Gap of the spin-3/2 XXZ ferromagnet with kinks

An infinite spin-3/2 chain has H = Σhᵢ, with h = 9/4 − SᶻSᶻ′ − (12/13)(SˣSˣ′ + SʸSʸ′) + (15/26)(Sᶻ − Sᶻ′), where the prime marks the right site. Bound Δ, the infimum of the positive spectrum above the two polarized states and the kinks from down on the left to up on the right.

All bounds are rounded outwards (lower ones down, upper ones up). The percentage width comes from the printed bounds, as does the percentage after “more than”, which is rounded up.

Count Sᶻ + 3/2 particles on each site. A diagonal similarity turns −H into a Markov generator. A particle hops from a site with a to a neighbour with b at rate u(a)v(b) times 9/13 to the right and 4/13 to the left, where u(1…3) = 1, 2, 3 and v(0…2) = 3, 2, 1. By occupations, minus the generator has these nonzero blocks on one bond:
01 10 (and 1 more with this spectrum): [[12,−12], [−27,27]]/13, eigenvalues 0, 3
02 11 20 (and 1 more with this spectrum): [[24,−24,0], [−18,26,−8], [0,−54,54]]/13, characteristic polynomial x(169x² − 1352x + 2460), eigenvalues 0, (52 − 2√61)/13, (52 + 2√61)/13
03 12 21 30: [[36,−36,0,0], [−9,25,−16,0], [0,−36,40,−4], [0,0,−81,81]]/13, characteristic polynomial x(169x³ − 2366x² + 10297x − 13860), eigenvalues 0, 2.68, 4.45, 6.86
The largest eigenvalue of any block is at most 69/10. The slowest blocks on two bonds are
001 010 100 (and 1 more with this spectrum): [[12,−12,0], [−27,39,−12], [0,−27,27]]/13, eigenvalues 0, 21/13, 57/13
002 011 020 101 110 200 (and 1 more with this spectrum): [[24,−24,0,0,0,0], [−18,38,−8,−12,0,0], [0,−54,78,0,−24,0], [0,−27,0,39,−12,0], [0,0,−18,−27,53,−8], [0,0,0,0,−54,54]]/13, eigenvalues 0, 1.56, 3.13, 4.20, 5.29, …
3 particles (and 1 more with this spectrum): eigenvalues 0, 1.53, 3.00, 3.98, 4.31, …
4 particles (and 1 more with this spectrum): eigenvalues 0, 1.52, 3.08, 3.92, 4.77, …

Upper bounds. A lone particle or hole has the band w(1 − (12/13)cos k), with w = 3, so Δ ≤ 3/13. A kink's sector has exactly one zero mode, so by min–max the second level of any truncation is at least Δ. The configurations …00133…, …001033…, …002233…, …0010033…, …0011233…, …003133…, …0023233… give [[36,−12,−24,0,0,0,0], [−27,75,0,−12,−36,0,0], [−18,0,62,0,−24,−8,−12], [0,−27,0,75,0,0,0], [0,−9,−18,0,75,0,0], [0,0,−54,0,0,114,0], [0,0,−27,0,0,0,75]]/13, whose lowest level is about 1.01 and whose second is at most 3.84. A droplet, a few particles in the empty chain or holes in the full one, has no zero mode, so its first level counts. It is taken up to translation, at k = 0. Keeping more and more configurations, and leaving out sectors that repeat a last bound:
sector of | configurations kept | Δ ≤ | seconds, including any abandoned larger truncations
…0033… | 5, 22, 198 | 3.53, 2.37, 1.13 | 0.7
…00133… | 7, 27, 232 | 3.84, 2.27, 1.07 | 0.7
…00200… | 3, 5, 9, 15, 31 | 1.25, 0.722, 0.532, 0.482, 0.463 | 0.04
…00300… | 6, 15, 45, 120, 496 | 2.36, 1.25, 0.829, 0.726, 0.690 | 0.9
…003100… | 10, 31, 122, 441 | 3.58, 1.97, 1.23, 1.01 | 1

Lower bounds. Let εₘ be the least nonzero level of m consecutive terms with open ends. Terms more than 1 apart commute, so their products are ≥ 0, and ‖h‖ ≤ 6.9. Squaring the block and adding its translates, as Knabe did, then gives Δ ≥ (mεₘ − 6.9)/(m − 1), which no length below makes positive. More flexibly, a semidefinite program makes Σᵢⱼhᵢhⱼ/(m − |i − j|) − γΣhᵢ/m + Y⊗1 − 1⊗Y ≥ 0 on the block, where Y acts on the excited states of m − 1 terms, within each class of strings that they connect. Over all translates Y cancels and only distant products are missing, so H² ≥ γH and Δ ≥ γ.
m | largest matrix | εₘ ≥ | particles in it | unknowns in Y | γ | seconds
2 | 12 | 1.518 | 4 | 14 | 0.23049 | 0.05
3 | 44 | 0.9894 | 6 | 258 | 0.23055 | 0.2
4 | 155 | 0.7267 | 7 | 3918 | 0.23055 | 16
5 | 580 | 0.5785 | 9 | – | not run | 1

What mattered at m = 3. Each version of that inequality is limited by a worst block state (uncertified), whose products at distance 0, 1, … add up to about the best γ, in units of its energy. With Y = 0 it has 25, 50, 25% of its energy on successive terms (averaged over degenerate states), whereas Y forces equal shares.
version | % of its energy in the leading parts of h, by particles n on the bond | products by distance | γ
Y = 0 | n = 1: 31, n = 5: 31, n = 2: 19, n = 4: 19 | 2.9440, −2.8828, ≈0 | 0.0612
no products beyond distance 1 | n = 1: 47, n = 5: 47, n = 2: 2, n = 4: 2, the rest: 2 | 2.990, −2.760 | 0.23054
full | n = 1: 47, n = 5: 47, n = 2: 2, n = 4: 2, the rest: 2 | 2.991, −2.760, ≈0 | 0.23055

So 0.23055 ≤ Δ ≤ 3/13, a width of 0.095% of the upper bound. No kink or droplet has a positive level more than 0.095% below the lower of the lone particle's and hole's bands.